Squares of spin sums for a Heisenberg magnet on a graph of seven sites and 13 bonds

Site i has spin sᵢ and spin vector Sᵢ (ħ = 1). Enclose the lowest eigenvalue E₀ of
  (a) H = 3S₁·S₂ + 3S₁·S₃ + 3S₁·S₄ + S₂·S₄ + 3S₂·S₅ + 3S₂·S₆ + S₃·S₄ + 3S₃·S₅ + 3S₃·S₆ + S₄·S₇ + 3S₅·S₆ + S₅·S₇ + S₆·S₇, with spin 5/2 on sites 1, 5, 6 and 7; 2 on sites 2, 3 and 4
  (b) H = S₁·S₂ + S₁·S₃ + S₁·S₄ + S₂·S₄ + S₂·S₅ + S₂·S₆ + S₃·S₄ + S₃·S₅ + S₃·S₆ + S₄·S₇ + S₅·S₆ + S₅·S₇ + S₆·S₇, with spin 7/2 on sites 1, 4, 5 and 6; 1 on sites 2, 3 and 7

Bounds are rounded outwards (lower ones down, upper ones up). Percentages come from the rounded numbers as printed, and those for product states are rounded up.

(a) Each Sᵢ² is a number, so any diagonal may be added to the matrix of couplings. The diagonal (6, 10, 10, 2, 3, 3, 5/2) makes it positive semidefinite:
  2H + 6S₁² + 10S₂² + 10S₃² + 2S₄² + 3S₅² + 3S₆² + (5/2)S₇² = (3/2)(2S₁ + S₂ + S₃ + S₄)² + (1/2)(−S₂ − S₃ + S₄ + 2S₇)² + (1/2)(2S₂ + 2S₃ + 2S₅ + 2S₆ + S₇)² + (S₂ + S₃ + S₅ + S₆)² + 5(S₂ − S₃)².
So E₀ ≥ −[6·(35/4) + 10·6 + 10·6 + 2·6 + 3·(35/4) + 3·(35/4) + (5/2)·(35/4)]/2 = −2071/16 = −129.4375. Not every square can vanish:
  (2S₁ + S₂ + S₃ + S₄)² ≥ 5. With A = S₁ and B = S₂ + S₃ + S₄ it equals 2(A + B)² + 2A² − B², which is least when A + B, A and B have the spins 3/2, 5/2 and 4.
  (2S₂ + 2S₃ + 2S₅ + 2S₆ + S₇)² ≥ 11/4. With A = S₂ + S₃ + S₅ + S₆ and B = S₇ it equals 2(A + B)² + 2A² − B², which is least when the spins are 3/2, 1 and 5/2.
  (S₂ − S₃)² ≥ 4. With A = S₂ and B = S₃ it equals −(A + B)² + 2A² + 2B², which is least when the spins are 4, 2 and 2.
This adds [(3/2)·5 + (1/2)·(11/4) + 5·4]/2, and E₀ ≥ −115.

For an upper bound, take coherent spins in a plane, with sites 1 to 7 at 0°, 210°, 210°, 120°, 30°, 30°, 240°. Each bond gives its coupling times sᵢsⱼ times a cosine. Leaving out any zeros, ⟨H⟩ = 15·(−√3/2) + 15·(−√3/2) + 15·(−1/2) + 15·(−1) + 15·(−1) + 15·(−1) + 15·(−1) + 5·(−1/2) + 75/4 + (25/4)·(−√3/2) + (25/4)·(−√3/2) = −205/4 − 85√3/4 ≤ −88.0560. For classical vectors of lengths sᵢ the same identity gives H ≥ −1429/16, so no product state is more than 1.5% deeper.

To do better, take the state with
  S₁ + S₅ + S₆ (spin 15/2) and S₂ + S₃ + S₇ (spin 13/2) coupled to spin 1 down, with scalar product −221/4 and ⟨S₁ᶻ⟩ = ⟨S₅ᶻ⟩ = ⟨S₆ᶻ⟩ = −17/12, ⟨S₂ᶻ⟩ = ⟨S₃ᶻ⟩ = 1, ⟨S₇ᶻ⟩ = 5/4
  S₄ᶻ = 2
In a group of sites at its largest spin p, Sᵢ acts as sᵢ/p times the group's spin, and an inner bond gives sᵢsⱼ. The moments follow from a rule: if spins p and q are coupled to total spin S with Sᶻ = S, the first has the mean z component [S(S+1) + p(p+1) − q(q+1)]/(2S + 2). A bond between separate factors of the state gives ⟨Sᵢᶻ⟩⟨Sⱼᶻ⟩. This gives ⟨H⟩ = 3·(−17/3) + 3·(−17/3) + 3·(−17/12)·2 + 2 + 3·(−17/3) + 3·(−17/3) + 2 + 3·(−17/3) + 3·(−17/3) + 2·(5/4) + 3·(25/4) − 85/12 − 85/12 = −1193/12 ≤ −99.4166.

Hence −115 ≤ E₀ ≤ −99.4166, a gap of 16% of the trial energy's depth below the spectrum's mean (at 0).

(b) The diagonal (1, 5, 5, 3/2, 1, 1, 5) makes the couplings positive semidefinite:
  2H + S₁² + 5S₂² + 5S₃² + (3/2)S₄² + S₅² + S₆² + 5S₇² = (S₁ + S₂ + S₃ + S₄)² + (1/2)(S₄ + 2S₇)² + (1/3)(S₅ + S₆ + 3S₇)² + (1/6)(3S₂ + 3S₃ + 2S₅ + 2S₆)² + (5/2)(S₂ − S₃)².
So E₀ ≥ −[63/4 + 5·2 + 5·2 + (3/2)·(63/4) + 63/4 + 63/4 + 5·2]/2 = −807/16 = −50.4375. Also
  (S₄ + 2S₇)² ≥ 23/4. With A = S₄ and B = S₇ it equals 2(A + B)² − A² + 2B², which is least when the spins are 5/2, 7/2 and 1.
  (S₅ + S₆ + 3S₇)² ≥ 6. With A = S₅ + S₆ and B = S₇ it equals 3(A + B)² − 2A² + 6B², which is least when the spins are 1, 2 and 1.
  (S₂ − S₃)² ≥ 2. With A = S₂ and B = S₃ it equals −(A + B)² + 2A² + 2B², which is least when the spins are 2, 1 and 1.
This adds [(1/2)·(23/4) + (1/3)·6 + (5/2)·2]/2, and E₀ ≥ −91/2 = −45.5.

For an upper bound, take coherent spins in a plane, with sites 1 to 7 at 0°, 270°, 270°, 150°, 150°, 30°, 300°. Then ⟨H⟩ = (49/4)·(−√3/2) + (7/2)·(−1/2) + (7/2)·(−1/2) + (7/2)·(−1/2) + (7/2)·(−1/2) + (7/2)·(−1/2) + (7/2)·(−1/2) + (7/2)·(−√3/2) + (49/4)·(−1/2) + (7/2)·(−√3/2) = −133/8 − 77√3/8 ≤ −33.2959. For classical vectors the same identity gives H ≥ −561/16, so no product state is more than 5.4% deeper.

To do better, take the state with
  S₁ + S₇ (spin 9/2) and S₄ coupled to spin 1 down, with scalar product −77/4 and ⟨S₁ᶻ⟩ = −77/36, ⟨S₄ᶻ⟩ = 7/4, ⟨S₇ᶻ⟩ = −11/18
  the singlet S₅·S₆ = −63/4
  S₂ᶻ = S₃ᶻ = 1
This gives ⟨H⟩ = −77/36 − 77/36 − 539/36 + 7/4 + 7/4 − 77/18 − 63/4 = −322/9 ≤ −35.7777.

Hence −45.5 ≤ E₀ ≤ −35.7777, a gap of 27% of the trial energy's depth below the spectrum's mean (at 0).